Contact forces on a line: energy bounds for AAAABB with masses 2 : 1

Particles on a continuous line, at zero total momentum, have H = Σpᵢ²/2mᵢ − Σgᵢⱼ δ(xᵢ − xⱼ), with ħ = 1, masses m_A = 2 and m_B = 1, and couplings g_AA = 2, g_AB = 1 and g_BB = 3. Like particles are bosons. Bound the bottom E of the spectrum of AAAABB, and test its stability.

Bounds given as decimals are rounded outwards (lower ones down, upper ones up), and decimal values of ε down. Percentages come from the printed numbers.

Pairs. If the kinetic energy is shared out as Σaᵢⱼpᵢⱼ², with pᵢⱼ conjugate to xᵢ − xⱼ, each attractive pair contributes at least −g²/4a. With μ the reduced mass, the naive a = 1/(10μ) drops the pairs' overall motion, and Hall and Post's a = (mᵢ + mⱼ)/(2μΣm) does not. Their optimized version also mixes spectators' momenta into each pᵢⱼ (particles are numbered alphabetically). Percentages are gaps to the best upper bound, relative to its size.
The attractive pairs AA, AB and BB get a = (1/10, 3/20, 1/5) and E ≥ 6 × (−10) + 8 × (−5/3) − 45/4 = −1015/12 (145%), or a = (1/5, 9/40, 1/5) and E ≥ 6 × (−5) + 8 × (−10/9) − 45/4 = −1805/36 (45%). With p₁₂ = (p₁ − p₂)/2, p₁₅ = (p₁ − p₅)/2 + (1/4)(p₂ + p₃ + p₄) + (1/8)p₆ and p₅₆ = (p₅ − p₆)/2, the shares can be a = (0.23046, 0.15625, 0.51171), rounded down, and E ≥ −43.24 (25%).

Orderings. Cut space into the orderings of the particles, and split each contact's g into shares y and y′ for the two orderings that meet there. In one ordering, give the particles numbers u that step up by y from left to right. Completing the squares |∂ᵢΨ + 2mᵢuᵢΨ|², with Σmu shifted to 0, absorbs those shares and leaves the energy ε = −2[Σmu² − (Σmu)²/Σm], so E ≥ min ε. One choice is y = g/2. Another is Barta's, 2mᵢuᵢ = −∂ᵢ ln ψ for ψ = exp(−Σκᵢⱼ|xᵢ − xⱼ|) with κ = μg, and then ε is ψ's local energy. Mirror images are counted together.
Here κ = 2 (AA), 2/3 (AB) and 3/2 (BB).
ordering | ε for y = g/2 | 2mu from ψ | its ε
AAAABB | −929/20 | −22/3, −10/3, 2/3, 14/3, 7/6, 25/6 | −1121/36
AAABAB | −141/5 | −22/3, −10/3, 2/3, −1/6, 6, 25/6 | −1225/36
AAABBA | −1061/20 | −22/3, −10/3, 2/3, −1/6, 17/6, 22/3 | −1217/36
AABAAB | −136/5 | −22/3, −10/3, −3/2, 2, 6, 25/6 | −1297/36
AABABA | −109/5 | −22/3, −10/3, −3/2, 2, 17/6, 22/3 | −1289/36
AABBAA | −221/4 | −22/3, −10/3, −3/2, 3/2, 10/3, 22/3 | −1249/36
ABAAAB | −149/5 | −22/3, −17/6, −2, 2, 6, 25/6 | −1337/36
ABAABA | −24 | −22/3, −17/6, −2, 2, 17/6, 22/3 | −443/12
BAAAAB | −36 | −25/6, −6, −2, 2, 6, 25/6 | −1345/36
Halving is limited by AABBAA, where u = (0, 1, 3/2, 3, 7/2, 9/2) and E ≥ −2[313/4 − (45/2)²/10] = −221/4 (60%). Barta's choice is limited by BAAAAB, and gives E ≥ −1345/36 (8.1%).

Best shares. Maximizing min ε, with y + y′ ≥ g at each contact, is a convex problem, whose solution is rounded here. The last column compares its multipliers with the orderings' probabilities in the best one-term trial state, each rounded so that they add up to 1.
ordering | y | ε | probability
AAAABB | 1, 1, 1, −0.285, 1.5 | −34.61 | 0.229 / 0.250
AAABAB | 1, 1, 0.029, 1.285, 0.692 | −34.60 | 0.143 / 0.148
AAABBA | 1, 1, −0.133, 1.5, 0.308 | −34.60 | 0.084 / 0.084
AABAAB | 1, 0.319, 0.971, 1, 0.61 | −34.62 | 0.126 / 0.123
AABABA | 1, 0.176, 1.133, 0.919, 0.39 | −34.63 | 0.073 / 0.070
AABBAA | 1, 0.081, 1.5, 0.081, 1 | −34.60 | 0.034 / 0.032
ABAAAB | 0.589, 0.681, 1, 1, 0.536 | −34.60 | 0.140 / 0.136
ABAABA | 0.464, 0.824, 1, 0.824, 0.464 | −34.59 | 0.039 / 0.038
BAAAAB | 0.411, 1, 1, 1, 0.411 | −34.61 | 0.132 / 0.119
So E ≥ −34.63, and with six decimals in y, E ≥ −34.604 (0.13%, 0.1 s).

Upper bounds. The state exp(−Σ c × gap between neighbours) is continuous if each rate c depends only on the two groups that the gap separates, and an ordering then has weight Π1/c, as does its mirror image.
Barta's ψ has c = 22/3 (A|AAABB), 25/6 (B|AAAAB), 32/3 (AA|AABB), 61/6 (AB|AAAB), 16/3 (BB|AAAA), 10 (AAA|ABB) and 73/6 (AAB|AAB), and the weighted mean of its ε gives E ≤ −34.45. Rates (7.4, 4.2, 11, 10, 5.9, 10, 12) give −34.471, and a sum of six such terms gives −34.560 (5.8 s).

Result. The same method bounds the fragments, whose energies are the break-up thresholds. For the whole cluster, −34.604 ≤ E ≤ −34.560. The thresholds obey E(AAAAB) ≥ −24.552, E(AAAA) + E(BB) ≥ −22.250, E(AAABB) ≥ −17.804 and E(ABB) + E(AAA) ≥ −11.554, and the rest are no lower than the last, so AAAABB is stable by at least 10.